# Superexchange as a rigorous lower bound: the π and unpaired electrons of triplet thioacrolein

Triplet thioacrolein (C₃H₄S, SMILES C=CC=S, with its heavy atoms numbered from the left). It lies in the xy plane. Bond lengths in Å: C1–C2 1.36; C2–C3 1.39. We keep 6 electrons in 5 atom-centred combinations of ROHF/6-31G* orbitals of the triplet, and freeze the other 32. They are 1 = pz(S), 2 = pz(C1), 3 = pz(C2), 4 = pz(C3), 5 = p(S). Only the Coulomb integrals (pp|qq) and the larger exchange integrals (pq|pq) are kept, and the mean field of the others is included in h.

H = Σ h_pq E_pq + ½ Σ (pq|rs) (E_pq E_rs − δ_qr E_ps), where E_pq = a†_p↑ a_q↑ + a†_p↓ a_q↓. It is defined by these rounded integrals, in millihartree, with h_pq = h_qp and (pq|rs) = (qp|rs) = (rs|pq). Any others are zero.
h11 = −1819, h22 = −1302, h33 = −1586, h44 = −1759, h55 = −1829, h12 = −2, h13 = 9, h14 = −96, h23 = −146, h24 = 23, h34 = −139
(11|11) = 475, (11|22) = 127, (11|33) = 180, (11|44) = 270, (11|55) = 419, (22|22) = 583, (22|33) = 330, (22|44) = 205, (22|55) = 132, (33|33) = 629, (33|44) = 322, (33|55) = 189, (44|44) = 587, (44|55) = 271, (55|55) = 469
(15|15) = 26

Proved bounds are rounded outwards, and the gaps between them come from the printed numbers. Means, estimates and other approximate numbers below are rounded one at a time, so a list of them can miss its exact total in the last digit, and one that shows as zero may just be small. The bounds and gains that are used to compare choices come from unrounded coefficients, so a proof with rounded ones can differ from them. Choices that are combined are tuned again together, so their gains do not simply add.

The aim is to bound the lowest energy E of 6 electrons from below, starting from the limit of weak hopping. Write n_p = E_pp, T_pq = E_pq + E_qp and S_p for the spin in orbital p, with numbers in place of subscripts, as in T12.

## Charges, spins and hops

An exchange integral K = (pq|pq) contributes −2K S_p·S_q − ½ K n_p n_q, and also moves a pair between the occupations (n_p, n_q) = (2, 0) and (0, 2) with the amplitude K. Adding K to the energy of each of those two makes that pair hopping a square. Dropping these squares leaves
H ≥ D − 2 T12 + 9 T13 − 96 T14 − 146 T23 + 23 T24 − 139 T34 − 52 S1·S5,
where D depends only on the occupations. It is Σ h_pp n_p, plus (pp|pp) for each doubly occupied orbital, plus ((pp|qq) − ½ K) n_p n_q for each p < q, less K where they hold (2, 0) or (0, 2).

Writing the occupations of orbitals 1 to 5 in a row, D is lowest for 11112, where it is −6225. If the hops t T_pq between two singly occupied orbitals lead to occupations that are higher by Δ and Δ′, second-order perturbation theory lowers their singlet by J ≈ 2t²/Δ + 2t²/Δ′. That is Anderson's superexchange, which is an estimate and not a bound.

| hop | t | rise in D | estimated J |
| --- | --- | --- | --- |
| T12 | −2 | 294 (to 20112), 484 (to 02112) | 0.0 |
| T13 | 9 | 241 (to 21012), 477 (to 01212) | 1.0 |
| T14 | −96 | 195 (to 21102), 301 (to 01122) | 155.8 |
| T23 | −146 | 253 (to 12012), 299 (to 10212) | 311.1 |
| T24 | 23 | 422 (to 12102), 338 (to 10122) | 5.6 |
| T34 | −139 | 351 (to 11202), 221 (to 11022) | 284.9 |

## A trial state

H is small enough to diagonalize numerically, so we use the ground state to choose the total spin and up to six ways to pair the spins. Start from a spin state Φ with the occupations 11112, creating the electrons in the order of their orbitals. A bracket [pq] means that the spins of p and q are ↑↓ − ↓↑. Then mix in the hops, with amplitudes that are tuned between 0 and twice the estimate −t/Δ, and rounded:
Φ = 10[14][23] − 3[12][34]
X = −0.07 E13 + 0.36 E14 + 0.25 E41 + 0.39 E23 + 0.39 E32 − 0.11 E24 + 0.31 E34 + 0.4 E43
ψ = (1 + X + X²/2) Φ
Summing exactly over its determinants gives, for the main couplings and hops,
⟨S1·S4⟩ ≈ −0.54, ⟨S2·S3⟩ ≈ −0.50, ⟨S3·S4⟩ ≈ −0.14
⟨T14⟩ ≈ 1.31, ⟨T23⟩ ≈ 1.50, ⟨T34⟩ ≈ 0.73
The hops contribute −444.5 to its energy and the rest of H −6107.8, both rounded up, so E ≤ −6552.3.

## Completing the square on each hop

When orbitals p and q hold two electrons, T_pq connects only their singlet |s⟩ to |20⟩ and |02⟩, each with the amplitude √2. For any α, α′ > 0 take the vectors x = α|20⟩ + √2 t|s⟩ and y = α′|02⟩ + √2 t|s⟩. The nonnegative operator xx†/α + yy†/α′ is then that part of t T_pq, plus α|20⟩⟨20| + α′|02⟩⟨02| + J|s⟩⟨s|. When they hold one or three electrons, T_pq has the eigenvalues ±1, so t T_pq + |t| ≥ 0. Altogether,
t T_pq ≥ −F(n_p, n_q) − J |s⟩⟨s|, with J = 2t²/α + 2t²/α′,
where F(2, 0) = α, F(0, 2) = α′, F = |t| when n_p + n_q is odd, and F = 0 otherwise. On singly occupied orbitals |s⟩⟨s| = ¼ − S_p·S_q.

A larger α gives a smaller J, but it is taken from the energy of the ionic occupations, which mustn't sink below the rest. So α can be about Δ, less |t| for each other hop that the transfer leaves with an odd number of electrons, plus the spin energy that the transfer destroys. Occupations with two transfers limit the sum of two α, and at a fixed sum, Σ t²/α is least with each α in proportion to |t|. These values were tuned numerically, and each J is rounded up. To allow for rounding, the tuning for a proof keeps 1.5 millihartree to spare on all the occupations but those of Φ.

| hop | Σ of the sizes of the other hops at its ends | α | α′ | J |
| --- | --- | --- | --- | --- |
| T12 | 274 | 4.2 | 4.5 | 3.7 |
| T13 | 383 | 85 | 144 | 3.1 |
| T14 | 173 | 242 | 258 | 147.7 |
| T23 | 173 | 393 | 368 | 224.4 |
| T24 | 383 | 269 | 370 | 6.8 |
| T34 | 274 | 293 | 312 | 255.8 |

Now H is at least D − Σ F plus spin terms. These are −J/4 for each hop whose orbitals are both singly occupied, and the Heisenberg model
3.7 S1·S2 + 3.1 S1·S3 + 147.7 S1·S4 − 52 S1·S5 + 224.4 S2·S3 + 6.8 S2·S4 + 255.8 S3·S4

## Bounding the spins

In 11112 only orbitals 1, 2, 3 and 4 have spins, so concentrate on the couplings among those, and bound each of the others by itself. Each S_p·S_q lies between −¾ and ¼, which gives about −481.1. But a spin can't satisfy all its couplings at once, so split the model into clusters and bound each whole. Three spins with the couplings a, b and c have their lowest doublet at −(a + b + c)/4 − ½ √(a² + b² + c² − ab − bc − ca), because adding (a + b + c)/4 leaves an operator whose square is constant on doublets. The formula for three spins also gives the lowest singlet of four spins, with a, b, c = J12 + J34, J13 + J24, J14 + J23 in terms of their couplings. Every level of four spins that isn't a singlet appears among the four states with one spin down.

- 3.7 S1·S2 + 3.1 S1·S3 + 147.7 S1·S4 + 224.4 S2·S3 + 6.8 S2·S4 + 255.8 S3·S4 has a, b, c = 259.5, 9.9, 372.1, so the lowest singlet is near −320.9, the lowest state with one spin down near −225.8 and the state with all spins up near 160.4. It is at least −321.

With −J/4 for each hop between lone spins, summed and rounded down, the spin terms in 11112 are at least −321 − 160.4 = −481.4.

## Checking the occupations

An empty or doubly occupied orbital has no spin, so it drops out of its clusters, and what is left of each is bounded in the same way, rounding down. What remains is a classical problem: to find the lowest total among the 45 ways to occupy the orbitals. The closest contenders are these.

| occupations | D − D(11112) | Σ F | spin terms, at least | total |
| --- | --- | --- | --- | --- |
| 11112 | 0 | 0 | −481.4 | −481.4 |
| 21111 | 1 | 107 | −361 | −467 |
| 21102 | 195 | 415 | −224.4 | −444.4 |
| 12012 | 253 | 566 | −147.8 | −460.8 |
| 22011 | 258 | 736 | 0 | −478 |
| 20202 | 430 | 907.2 | 0 | −477.2 |
| 02022 | 490 | 967.5 | 0 | −477.5 |
| 22002 | 512 | 989 | 0 | −477 |
| 00222 | 664 | 1140 | 0 | −476 |

The other 36 have totals of at least −418.2. Hence E ≥ −6225 − 481.4 = −6706.4.

The lower bound is at most 154.1 below the upper bound. Evaluating each nonnegative part in ψ shows where that slack lies.

| part | slack |
| --- | --- |
| the squares for T14 | 26.7 |
| the squares for T23 | 20.9 |
| the squares for T34 | 38.1 |
| the squares for the weaker hops | 31.2 |
| the squares for pair hopping | 1.3 |
| the bounds on the spin terms | 3.7 |
| occupations whose total isn't the lowest | 32.2 |

## Letting α depend on the other orbitals

A transfer can cost much less once other electrons have moved, and a single α has to respect the cheapest case. The least rise in D for each of the main hops between lone spins, first from 11112 and then from any occupations with one electron at each of its ends, is: T12, 294 and −365; T13, 241 and −474; T14, 195 and −321; T23, 253 and 189; T24, 338 and 187; T34, 221 and 6.

The other orbitals' occupations commute with T_pq, so its squares may depend on them. When they differ from those in 11112, use other values β and β′ in place of α and α′. The singlet then costs 2t²/β + 2t²/β′, and any excess over J, rounded up, becomes F(1, 1).

With everything optimized again and nothing rounded, the bound would be about −6704.8 without any β. From there, using β for one hop would gain (computed, not proved): T12, 2.9; T13, 0.0; T14, 25.8; T23, 14.8; T24, 0.0; T34, 13.9. Doing it for all of these would gain 30.3. A hop can help with others though not alone, so start from all of them, and leave out each in turn, smallest gain first, if nine tenths of that total remains. Do it for T14 and T34.

| hop | α | α′ | J | β, β′ and F(1, 1) |
| --- | --- | --- | --- | --- |
| T12 | 2.7 | 3.2 | 5.5 | none |
| T13 | 109 | 140 | 2.7 | none |
| T14 | 232 | 338 | 134 | 169, 205, 65 |
| T23 | 332 | 378 | 241.2 | none |
| T24 | 351 | 391 | 5.8 | none |
| T34 | 386 | 386 | 200.3 | 330, 400, 13.5 |

The clusters become
- 5.5 S1·S2 + 2.7 S1·S3 + 134 S1·S4 + 241.2 S2·S3 + 5.8 S2·S4 + 200.3 S3·S4 has a, b, c = 205.8, 8.5, 375.2, so the lowest singlet is near −306.3, the lowest state with one spin down near −200.5 and the state with all spins up near 147.4. It is at least −306.4.

With −J/4 for each hop between lone spins, summed and rounded down, the spin terms in 11112 are at least −306.4 − 147.4 = −453.8.

| occupations | D − D(11112) | Σ F | spin terms, at least | total |
| --- | --- | --- | --- | --- |
| 11112 | 0 | 0 | −453.8 | −453.8 |
| 21111 | 1 | 120.5 | −332.7 | −452.2 |
| 21102 | 195 | 405 | −241.2 | −451.2 |
| 21021 | 230 | 680 | 0 | −450 |
| 12012 | 253 | 570 | −134 | −451 |
| 10212 | 299 | 616 | −134 | −451 |
| 01122 | 301 | 511 | −241.2 | −451.2 |
| 20202 | 430 | 879.7 | 0 | −449.7 |
| 02022 | 490 | 940.2 | 0 | −450.2 |
| 00222 | 664 | 1114 | 0 | −450 |

The other 35 have totals of at least −449. Hence E ≥ −6225 − 453.8 = −6678.8.

The lower bound is at most 126.5 below the upper bound. Evaluating each nonnegative part in ψ shows where that slack lies.

| part | slack |
| --- | --- |
| the squares for T14 | 24.0 |
| the squares for T23 | 27.4 |
| the squares for T34 | 29.0 |
| the squares for the weaker hops | 34.9 |
| the squares for pair hopping | 1.3 |
| the bounds on the spin terms | 0.6 |
| occupations whose total isn't the lowest | 9.3 |

## Result

So −6678.8 ≤ E ≤ −6552.3 is proved for this Hamiltonian. The window is 126.5 millihartree wide. Diagonalizing in floating point gives E ≈ −6568.4, which isn't part of the proof.

# The same method for the π and unpaired electrons of triplet thioacrolein with its C1–C2 bond stretched to 1.55 Å

Triplet thioacrolein (C₃H₄S, SMILES C=CC=S, with its heavy atoms numbered from the left), with its C1–C2 bond stretched from 1.36 to 1.55 Å. It lies in the xy plane. Bond lengths in Å: C2–C3 1.39. We keep 6 electrons in 5 atom-centred combinations of ROHF/6-31G* orbitals of the triplet, and freeze the other 32. They are 1 = pz(S), 2 = pz(C2), 3 = pz(C3), 4 = p(S), 5 = pz(C1). Only the Coulomb integrals (pp|qq) and the larger exchange integrals (pq|pq) are kept, and the mean field of the others is included in h.

H = Σ h_pq E_pq + ½ Σ (pq|rs) (E_pq E_rs − δ_qr E_ps), where E_pq = a†_p↑ a_q↑ + a†_p↓ a_q↓. It is defined by these rounded integrals, in millihartree, with h_pq = h_qp and (pq|rs) = (qp|rs) = (rs|pq). Any others are zero.
h11 = −1821, h22 = −1563, h33 = −1747, h44 = −1828, h55 = −1245, h12 = 12, h13 = −100, h15 = −2, h23 = −139, h25 = −107, h35 = 17
(11|11) = 477, (11|22) = 182, (11|33) = 271, (11|44) = 420, (11|55) = 122, (22|22) = 615, (22|33) = 329, (22|44) = 190, (22|55) = 294, (33|33) = 608, (33|44) = 270, (33|55) = 193, (44|44) = 469, (44|55) = 126, (55|55) = 568
(14|14) = 26

The aim is to bound the lowest energy E of 6 electrons from below, starting from the limit of weak hopping.

## Charges, spins and hops

An exchange integral K = (pq|pq) contributes −2K S_p·S_q − ½ K n_p n_q, and also moves a pair between the occupations (n_p, n_q) = (2, 0) and (0, 2) with the amplitude K. Adding K to the energy of each of those two makes that pair hopping a square. Dropping these squares leaves
H ≥ D + 12 T12 − 100 T13 − 2 T15 − 139 T23 − 107 T25 + 17 T35 − 52 S1·S4,
where D depends only on the occupations. It is Σ h_pp n_p, plus (pp|pp) for each doubly occupied orbital, plus ((pp|qq) − ½ K) n_p n_q for each p < q, less K where they hold (2, 0) or (0, 2).

Writing the occupations of orbitals 1 to 5 in a row, D is lowest for 11121, where it is −6186.

| hop | t | rise in D | estimated J |
| --- | --- | --- | --- |
| T12 | 12 | 241 (to 20121), 461 (to 02121) | 1.8 |
| T13 | −100 | 188 (to 21021), 329 (to 01221) | 167.2 |
| T15 | −2 | 307 (to 21120), 468 (to 01122) | 0.0 |
| T23 | −139 | 322 (to 12021), 243 (to 10221) | 279.0 |
| T25 | −107 | 327 (to 12120), 268 (to 10122) | 155.5 |
| T35 | 17 | 385 (to 11220), 405 (to 11022) | 2.9 |

## A trial state

H is small enough to diagonalize numerically, so we use the ground state to choose the total spin and up to six ways to pair the spins. Start from a spin state Φ with the occupations 11121, creating the electrons in the order of their orbitals. A bracket [pq] means that the spins of p and q are ↑↓ − ↓↑. Then mix in the hops, with amplitudes that are tuned between 0 and twice the estimate −t/Δ, and rounded:
Φ = 5[13][25] − 2[12][35]
X = −0.1 E12 + 0.4 E13 + 0.26 E31 + 0.35 E23 + 0.43 E32 + 0.31 E25 + 0.31 E52 − 0.08 E53
ψ = (1 + X + X²/2) Φ
Summing exactly over its determinants gives, for the main couplings and hops,
⟨S1·S3⟩ ≈ −0.44, ⟨S2·S3⟩ ≈ −0.25, ⟨S2·S5⟩ ≈ −0.45
⟨T13⟩ ≈ 1.21, ⟨T23⟩ ≈ 1.02, ⟨T25⟩ ≈ 1.18
The hops contribute −387.009 to its energy and the rest of H −6074.293, both rounded up, so E ≤ −6461.3.

## Completing the square on each hop

These values were tuned numerically, and each J is rounded up.

| hop | Σ of the sizes of the other hops at its ends | α | α′ | J |
| --- | --- | --- | --- | --- |
| T12 | 348 | 130 | 242 | 3.5 |
| T13 | 170 | 257 | 281 | 149 |
| T15 | 236 | 4.5 | 4.9 | 3.5 |
| T23 | 236 | 314 | 344 | 235.4 |
| T25 | 170 | 275 | 301 | 159.4 |
| T35 | 348 | 344 | 254 | 4 |

Now H is at least D − Σ F plus spin terms. These are −J/4 for each hop whose orbitals are both singly occupied, and the Heisenberg model
3.5 S1·S2 + 149 S1·S3 − 52 S1·S4 + 3.5 S1·S5 + 235.4 S2·S3 + 159.4 S2·S5 + 4 S3·S5

## Bounding the spins

In 11121 only orbitals 1, 2, 3 and 5 have spins, so concentrate on the couplings among those, and bound each of the others by itself. Each S_p·S_q lies between −¾ and ¼, which gives about −416.1. But a spin can't satisfy all its couplings at once, so split the model into clusters and bound each whole.

- 3.5 S1·S2 + 149 S1·S3 + 3.5 S1·S5 + 235.4 S2·S3 + 159.4 S2·S5 + 4 S3·S5 has a, b, c = 7.5, 308.4, 238.9, so the lowest singlet is near −275.1, the lowest state with one spin down near −198.1 and the state with all spins up near 138.7. It is at least −275.2.

With −J/4 for each hop between lone spins, summed and rounded down, the spin terms in 11121 are at least −275.2 − 138.7 = −413.9.

## Checking the occupations

What remains is a classical problem: to find the lowest total among the 45 ways to occupy the orbitals. The closest contenders are these.

| occupations | D − D(11121) | Σ F | spin terms, at least | total |
| --- | --- | --- | --- | --- |
| 11121 | 0 | 0 | −413.9 | −413.9 |
| 21111 | 4 | 114 | −301.6 | −411.6 |
| 21021 | 188 | 427 | −159.5 | −398.5 |
| 20112 | 276 | 687 | 0 | −411 |
| 22011 | 317 | 697 | 0 | −380 |
| 22020 | 439 | 850.5 | 0 | −411.5 |
| 00222 | 521 | 930.9 | 0 | −409.9 |
| 20022 | 532 | 942 | 0 | −410 |
| 02220 | 732 | 1142 | 0 | −410 |

The other 36 have totals of at least −365. Hence E ≥ −6186 − 413.9 = −6599.9.

The lower bound is at most 138.6 below the upper bound.

| part | slack |
| --- | --- |
| the squares for T13 | 21.5 |
| the squares for T23 | 28.9 |
| the squares for T25 | 26.0 |
| the squares for the weaker hops | 27.9 |
| the squares for pair hopping | 1.2 |
| the bounds on the spin terms | 0.1 |
| occupations whose total isn't the lowest | 33.0 |

## Letting α depend on the other orbitals

The least rise in D for each of the main hops between lone spins, first from 11121 and then from any occupations with one electron at each of its ends, is: T12, 241 and −449; T13, 188 and −330; T15, 307 and −315; T23, 243 and 53; T25, 268 and 192; T35, 385 and 271.

The other orbitals' occupations commute with T_pq, so its squares may depend on them. When they differ from those in 11121, use other values β and β′ in place of α and α′.

With everything optimized again and nothing rounded, the bound would be about −6598.8 without any β. From there, using β for one hop would gain (computed, not proved): T12, 0.0; T13, 27.5; T15, 2.9; T23, 12.4; T25, 12.3; T35, 0.0. Doing it for all of these would gain 33.2. A hop can help with others though not alone, so start from all of them, and leave out each in turn, smallest gain first, if nine tenths of that total remains. Do it for T13 and T23.

| hop | α | α′ | J | β, β′ and F(1, 1) |
| --- | --- | --- | --- | --- |
| T12 | 54 | 247 | 6.5 | none |
| T13 | 232 | 373 | 139.9 | 152, 195, 94.3 |
| T15 | 2.6 | 3.4 | 5.5 | none |
| T23 | 462 | 383 | 184.6 | 359, 457, 7.6 |
| T25 | 305 | 246 | 168.2 | none |
| T35 | 366 | 375 | 3.2 | none |

The clusters become
- 6.5 S1·S2 + 139.9 S1·S3 + 5.5 S1·S5 + 184.6 S2·S3 + 168.2 S2·S5 + 3.2 S3·S5 has a, b, c = 9.7, 308.1, 190.1, so the lowest singlet is near −257.1, the lowest state with one spin down near −165.4 and the state with all spins up near 127.0. It is at least −257.2.

With −J/4 for each hop between lone spins, summed and rounded down, the spin terms in 11121 are at least −257.2 − 127 = −384.2.

| occupations | D − D(11121) | Σ F | spin terms, at least | total |
| --- | --- | --- | --- | --- |
| 11121 | 0 | 0 | −384.2 | −384.2 |
| 21111 | 4 | 121.6 | −264.9 | −382.5 |
| 21021 | 188 | 402 | −168.3 | −382.3 |
| 10221 | 243 | 619 | −5.6 | −381.6 |
| 20211 | 256 | 637 | 0 | −381 |
| 10122 | 268 | 510.3 | −140 | −382.3 |
| 12021 | 322 | 698 | −5.6 | −381.6 |
| 12120 | 327 | 569.3 | −140 | −382.3 |
| 01221 | 329 | 543 | −168.3 | −382.3 |
| 21012 | 404 | 785 | 0 | −381 |

The other 35 have totals of at least −381. Hence E ≥ −6186 − 384.2 = −6570.2.

The lower bound is at most 108.9 below the upper bound.

| part | slack |
| --- | --- |
| the squares for T13 | 21.0 |
| the squares for T23 | 19.1 |
| the squares for T25 | 30.2 |
| the squares for the weaker hops | 29.6 |
| the squares for pair hopping | 1.2 |
| the bounds on the spin terms | 1.3 |
| occupations whose total isn't the lowest | 6.6 |
| rounding of the total and of the rows above | −0.1 |

## Result

So −6570.2 ≤ E ≤ −6461.3 is proved for this Hamiltonian. The window is 108.9 millihartree wide. Diagonalizing in floating point gives E ≈ −6472.2, which isn't part of the proof.

# The same method for the π and unpaired electrons of triplet thioacrolein with its C1–C2 bond stretched to 2.45 Å

Triplet thioacrolein (C₃H₄S, SMILES C=CC=S, with its heavy atoms numbered from the left), with its C1–C2 bond stretched from 1.36 to 2.45 Å. It lies in the xy plane. Bond lengths in Å: C2–C3 1.39. We keep 6 electrons in 5 atom-centred combinations of ROHF/6-31G* orbitals of the triplet, and freeze the other 32. They are 1 = pz(S), 2 = pz(C2), 3 = pz(C3), 4 = p(S), 5 = pz(C1). Only the Coulomb integrals (pp|qq) and the larger exchange integrals (pq|pq) are kept, and the mean field of the others is included in h.

H = Σ h_pq E_pq + ½ Σ (pq|rs) (E_pq E_rs − δ_qr E_ps), where E_pq = a†_p↑ a_q↑ + a†_p↓ a_q↓. It is defined by these rounded integrals, in millihartree, with h_pq = h_qp and (pq|rs) = (qp|rs) = (rs|pq). Any others are zero.
h11 = −1807, h22 = −1480, h33 = −1710, h44 = −1809, h55 = −1062, h12 = 12, h13 = −100, h23 = −136, h25 = −26, h35 = 5
(11|11) = 478, (11|22) = 181, (11|33) = 272, (11|44) = 419, (11|55) = 102, (22|22) = 604, (22|33) = 328, (22|44) = 189, (22|55) = 203, (33|33) = 618, (33|44) = 270, (33|55) = 149, (44|44) = 466, (44|55) = 106, (55|55) = 568
(14|14) = 26

The aim is to bound the lowest energy E of 6 electrons from below, starting from the limit of weak hopping.

## Charges, spins and hops

An exchange integral K = (pq|pq) contributes −2K S_p·S_q − ½ K n_p n_q, and also moves a pair between the occupations (n_p, n_q) = (2, 0) and (0, 2) with the amplitude K. Adding K to the energy of each of those two makes that pair hopping a square. Dropping these squares leaves
H ≥ D + 12 T12 − 100 T13 − 136 T23 − 26 T25 + 5 T35 − 52 S1·S4,
where D depends only on the occupations. It is Σ h_pp n_p, plus (pp|pp) for each doubly occupied orbital, plus ((pp|qq) − ½ K) n_p n_q for each p < q, less K where they hold (2, 0) or (0, 2).

Writing the occupations of orbitals 1 to 5 in a row, D is lowest for 11121, where it is −6034.

| hop | t | rise in D | estimated J |
| --- | --- | --- | --- |
| T12 | 12 | 247 (to 20121), 447 (to 02121) | 1.8 |
| T13 | −100 | 187 (to 21021), 339 (to 01221) | 165.9 |
| T23 | −136 | 307 (to 12021), 259 (to 10221) | 263.3 |
| T25 | −26 | 407 (to 12120), 359 (to 10122) | 7.1 |
| T35 | 5 | 444 (to 11220), 444 (to 11022) | 0.2 |

## A trial state

H is small enough to diagonalize numerically, so we use the ground state to choose the total spin and up to six ways to pair the spins. Start from a spin state Φ with the occupations 11121, creating the electrons in the order of their orbitals. A bracket [pq] means that the spins of p and q are ↑↓ − ↓↑. Then mix in the hops, with amplitudes that are tuned between 0 and twice the estimate −t/Δ, and rounded:
Φ = 5[15][23] + 2[12][35]
X = −0.05 E21 + 0.47 E13 + 0.29 E31 + 0.43 E23 + 0.51 E32 + 0.08 E25 + 0.07 E52
ψ = (1 + X + X²/2) Φ
Summing exactly over its determinants gives, for the main couplings and hops,
⟨S1·S3⟩ ≈ −0.25, ⟨S2·S3⟩ ≈ −0.39
⟨T13⟩ ≈ 1.00, ⟨T23⟩ ≈ 1.45
The hops contribute −302.29 to its energy and the rest of H −5939.57, both rounded up, so E ≤ −6241.8.

## Completing the square on each hop

These values were tuned numerically, and each J is rounded up.

| hop | Σ of the sizes of the other hops at its ends | α | α′ | J |
| --- | --- | --- | --- | --- |
| T12 | 262 | 115 | 99 | 5.5 |
| T13 | 153 | 145 | 351 | 195 |
| T23 | 143 | 416 | 408 | 179.6 |
| T25 | 153 | 224 | 130 | 16.5 |
| T35 | 262 | 462 | 414 | 0.3 |

Now H is at least D − Σ F plus spin terms. These are −J/4 for each hop whose orbitals are both singly occupied, and the Heisenberg model
5.5 S1·S2 + 195 S1·S3 − 52 S1·S4 + 179.6 S2·S3 + 16.5 S2·S5 + 0.3 S3·S5

## Bounding the spins

In 11121 only orbitals 1, 2, 3 and 5 have spins, so concentrate on the couplings among those, and bound each of the others by itself. Each S_p·S_q lies between −¾ and ¼, which gives about −297.7. But a spin can't satisfy all its couplings at once, so split the model into clusters and bound each whole.

- 5.5 S1·S2 + 195 S1·S3 + 179.6 S2·S3 + 16.5 S2·S5 + 0.3 S3·S5 has a, b, c = 5.8, 211.5, 179.6, so the lowest singlet is near −195.1, the lowest state with one spin down near −183.3 and the state with all spins up near 99.2. It is at least −195.2.

With −J/4 for each hop between lone spins, summed and rounded down, the spin terms in 11121 are at least −195.2 − 99.3 = −294.5.

## Checking the occupations

What remains is a classical problem: to find the lowest total among the 45 ways to occupy the orbitals. The closest contenders are these.

| occupations | D − D(11121) | Σ F | spin terms, at least | total |
| --- | --- | --- | --- | --- |
| 11121 | 0 | 0 | −294.5 | −294.5 |
| 21111 | 4 | 112 | −184.1 | −292.1 |
| 10221 | 259 | 551 | 0 | −292 |
| 20211 | 273 | 554 | 0 | −281 |
| 22011 | 301 | 592 | 0 | −291 |
| 21012 | 442 | 733 | 0 | −291 |
| 11220 | 444 | 724 | −5.6 | −285.6 |
| 22020 | 494 | 785 | 0 | −291 |
| 00222 | 598 | 889 | 0 | −291 |
| 02220 | 846 | 1136 | 0 | −290 |

The other 35 have totals of at least −252. Hence E ≥ −6034 − 294.5 = −6328.5.

The lower bound is at most 86.7 below the upper bound.

| part | slack |
| --- | --- |
| the squares for T13 | 27.6 |
| the squares for T23 | 5.7 |
| the squares for the weaker hops | 19.6 |
| the squares for pair hopping | 1.0 |
| the bounds on the spin terms | 5.2 |
| occupations whose total isn't the lowest | 27.5 |
| rounding of the total and of the rows above | 0.1 |

## Letting α depend on the other orbitals

The least rise in D for each of the main hops between lone spins, first from 11121 and then from any occupations with one electron at each of its ends, is: T12, 247 and −370; T13, 187 and −305; T23, 259 and 114; T25, 359 and 259; T35, 444 and 399.

The other orbitals' occupations commute with T_pq, so its squares may depend on them. When they differ from those in 11121, use other values β and β′ in place of α and α′.

With everything optimized again and nothing rounded, the bound would be about −6326.3 without any β. From there, using β for one hop would gain (computed, not proved): T12, 0.0; T13, 6.7; T23, 6.0; T25, 0.0; T35, 0.0. Doing it for all of these would gain 6.9. That is too little of the gap of 86.7 to be worth a second proof.

## Result

So −6328.5 ≤ E ≤ −6241.8 is proved for this Hamiltonian. The window is 86.7 millihartree wide. Diagonalizing in floating point gives E ≈ −6242.7, which isn't part of the proof.